Exactly solvable pieces for the spin-1 Heisenberg model on a bond-depleted dice lattice, J = (1, 1, 1)

Spins 1 sit on an infinite dice lattice with 1/6 of its bonds removed. Its 2D cell has nine sites (A1, A2, B1 to B3, C, D1 to D3), and C(−1,1) is C shifted by (−1,1) cells. Each cell's 15 bonds form three symmetry classes:
class 1, J₁ = 1: B1–C(−1,1), B2–C, B3–C (making three-arm stars)
class 2, J₂ = 1: A1–B1, A1–B2, A1–B3(0,1), A2–B1, A2–B2(−1,0), A2–B3 (making a connected net)
class 3, J₃ = 1: A1–D1, A1–D2, A1–D3(0,1), A2–D1(−1,0), A2–D2, A2–D3 (making a connected net)
H = Σ J Sᵢ·Sⱼ counts each bond once, with ħ = 1. Bound the ground-state energy per site, e.

Decimal bounds are rounded outwards (lower ones down, upper ones up). Gaps and percentages come from the printed numbers.

Let cₖ be the mean of ⟨S·S⟩ over class k. The classes have 1/3, 2/3 and 2/3 bonds per site, so e = (1/3)c₁ + (2/3)c₂ + (2/3)c₃. An operator inequality on a small piece, averaged over its symmetry copies, constrains c₁, c₂ and c₃ in any state. Minimizing e under such constraints gives a lower bound. A piece's sites are numbered as listed, and a sum of spins shares its letter with its quantum number.

Single bonds allow −2 ≤ c₁, c₂, c₃ ≤ 1, so e ≥ −10/3, with the optimum c = (−2, −2, −2).

Stars.
(a) On the three-arm star {C, B2, B3, B1(1,−1)}, K = S₂+S₃+S₄ and T = S₁+K give S₁·K = (1/2)T(T+1) − (1/2)K(K+1) − 1, with minimum −4 at (K, T) = (3, 2) (next −3 at (2, 1), then −2 at (1, 0)). Its three bonds of class 1 give 3c₁ ≥ −4, which the last optimum's −6 violates.
(b) On the six-arm star {A1, B1, B2, D1, D2, B3(0,1), D3(0,1)}, K = S₂+…+S₇ and T = S₁+K give S₁·K = (1/2)T(T+1) − (1/2)K(K+1) − 1, with minimum −7 at (K, T) = (6, 5) (next −6 at (5, 4), then −5 at (4, 3)). Its bonds 1–2, 1–3, 1–6 (class 2) and 1–4, 1–5, 1–7 (class 3) give 3c₂ + 3c₃ ≥ −7, which the last optimum's −12 violates.
By (a) and (b), e = (1/9)(3c₁) + (2/9)(3c₂ + 3c₃) ≥ −4/9 − 14/9 = −2, now at c = (−4/3, −1, −4/3).

Complete multipartite pieces.
(c) On the square {A1, A2, B1, D2} (opposite corners first), K = S₁+S₂, L = S₃+S₄ and T = K+L give K·L = (1/2)T(T+1) − (1/2)L(L+1) − (1/2)K(K+1), with minimum −6 at (K, L, T) = (2, 2, 0) (next −5 at (2, 2, 1)). Its bonds 1–3, 2–3 (class 2) and 1–4, 2–4 (class 3) give 2c₂ + 2c₃ ≥ −6, which the last optimum's −14/3 satisfies.
They gain nothing, as c = (−4/3, −1, −4/3) still satisfies the one inequality kept for these pieces.

Trial states give upper bounds.
Put B1, B2, B3, D1, D2 and D3 down and A1, A2 and C up in every cell. Then 3 of 3, 6 of 6 and 6 of 6 bonds are antiparallel, so c = (−1, −1, −1) and e ≤ −5/3 < −1.6666.
On each antiparallel bond, with i up and j down, now apply exp(−2iθ SˣᵢSʸⱼ), and write s = sin θ, u = cos θ. These gates commute, and a partner of spin S shortens a site's mean spin by u^(2S). Summing 2S over a site's partners gives m = 12 (A1, A2), 6 (B1, B2, B3, C) and 4 (D1, D2, D3). With g = uᵐ⁻¹, a gated bond's ⟨S·S⟩ is multiplied by gᵢgⱼ + s(gᵢ + gⱼ):
  c₁ = −u¹⁰ − 2su⁵
  c₂ = −u¹⁶ − su⁵ − su¹¹
  c₃ = −u¹⁴ − su³ − su¹¹
At s = 0.13, c ≈ (−1.16746, −1.11548, −1.13262) and e ≤ −1.8878.

Each row keeps the pieces above it, except in the last column. Gaps run from the exact fractions above to the −1.8878 of the gated state, relative to its magnitude.
pieces added | inequalities kept for these pieces (the strongest for each left side) | e ≥ | gap | e ≥ from these and single bonds
single bonds | 6 | −3.3334 | 77% | −3.3334
stars | 10 | −2.0000 | 5.9% | −2.0000
complete multipartite pieces | 1 | −2.0000 | 5.9% | −2.6667
The last column also rests on:
  for complete multipartite pieces, e = (1/3)c₁ + (1/3)(2c₂ + 2c₃) ≥ −2/3 − 2 = −8/3
Of the inequalities kept in all rows together, eight aren't printed above, as no bound in the table needs them.

So −2.0000 ≤ e ≤ −1.8878. The gated state leaves slack 0.4976 in (a) and 0.2557 in (b). Multiplied by 1/9 and 2/9, that is 49% and 51% of the gap of 0.1122. With e ≤ −1.8878, the inequalities above force −1.334 ≤ c₁ ≤ −0.996; c₂ ≤ −0.165; c₃ ≤ −0.165.

Varying J₂ alone also uses:
  3c₃ ≥ −4, from equal weights on the three-arm star {A1, D1, D2, D3(0,1)}
  3c₂ + c₃ ≥ −5, from equal weights on the four-arm star {A1, B1, B2, D1, B3(0,1)}
The bound is then a broken line:
J₂ | optimal c | e ≥
0 to 1 | (−4/3, −1, −4/3) | −4/3 − (2/3)J₂
1 to 2 | (−4/3, −4/3, −1) | −10/9 − (8/9)J₂